A renormalized lower bound for a spin-½ chain with XZX, XZ and ZX terms

Each site n ∈ ℤ has a spin ½, with Pauli matrices Xₙ, Yₙ, Zₙ, and

H = Σₙ [−XₙZₙ₊₁Xₙ₊₂ − XₙZₙ₊₁ − ZₙXₙ₊₁].

Bound the ground-state energy per site, e, by consistent marginals that a matrix-product tensor compresses.

Bounds are rounded outwards (lower ones down, upper ones up). Gaps come from the printed numbers.

Take the matrix-product state with A(↑) = [[6, −1], [1, −3]] and A(↓) = [[3, 3], [−3, 2]]. On the entries 11, 12, 22 of a symmetric M, its transfer map M → ΣAMAᵀ is [[45, 6, 10], [−3, −22, 9], [10, −18, 13]], with leading eigenvalue 47.86. Contracting with the left and right fixed points [[0.775, 0.004], [0.004, 0.225]] and [[0.775, −0.004], [−0.004, 0.225]] (shown rounded) gives ⟨XₙZₙ₊₁Xₙ₊₂⟩ = 0.73313, ⟨XₙZₙ₊₁⟩ = 0.57556 and ⟨ZₙXₙ₊₁⟩ = 0.57556, so e ≤ −1.8842. Bond dimension χ = 16 gives e ≤ −1.894859. The best product state found has −1.500000, which puts the correlation energy at about 0.394859. Gaps to −1.894859, in brackets below, are fractions of that.

Minimizing the energy over density matrices of a window whose left and right marginals agree gives e ≥ −2.044 on 3 sites (38%), −1.906 on 4 (2.8%), −1.89574 on 5 (0.22%), −1.89574 on 6 (0.22%) and −1.89497 on 7 (0.028%), the last in 2 s.

Beyond six sites, keep only ω = (1⊗W⊗1)ρ(1⊗W⊗1)ᵀ, of side 4χ², where W sends the inner spins to the product of their matrices: ↑↑ → [[35, −3], [3, 8]], ↑↓ → [[21, 16], [12, −3]], ↓↑ → [[21, −12], [−16, −3]], ↓↓ → [[0, 15], [−15, −5]], and so on. If R and L multiply in one more spin's matrix on the right and on the left, the next length's ω′ ⪰ 0 has tr_right ω′ = (1⊗R)ω(1⊗R)ᵀ and tr_left ω′ = (L⊗1)ω(L⊗1)ᵀ. The true state meets all these conditions whatever the tensor, so each entry below is a lower bound on e. A column ends when it stalls, closes the gap or grows costly.

sites | side of ρ | the tensor above | a χ = 3 tensor with energy −1.89447 | a χ = 4 tensor with energy −1.894856
8 | 256 | −1.89498 (0.031%), 0.2 s | −1.89497 (0.028%), 0.5 s | −1.89497 (0.028%), 3 s
12 | 4096 | −1.894889 (0.0076%), 0.3 s | −1.894873 (0.0035%), 1 s | −1.894862 (0.00076%), 9 s
16 | 65536 | −1.894887 (0.0071%), 0.4 s | −1.894871 (0.0030%), 2 s | −1.894860 (0.00025%), 18 s
24 | 2²⁴ | −1.894887 (0.0071%), 0.6 s | −1.894871 (0.0030%), 4 s | not run

Compression leaves a gap of 0.000001 at best in this table, 111 times smaller than the 0.000111 of seven full sites. A random χ = 2 tensor gives −1.89504 (0.046%) on 12 sites. Altogether −1.894860 ≤ e ≤ −1.894859. The lower bound comes from the table's entry for 16 sites and χ = 4, and the upper from the state with χ = 16, by separate certificates that are not printed.

uncertified mean | optimum on 16 sites, χ = 4 | a trial state of large χ
XₙZₙ₊₁Xₙ₊₂ | 0.7256 | 0.7256
XₙZₙ₊₁ | 0.5846 | 0.5846
ZₙXₙ₊₁ | 0.5846 | 0.5846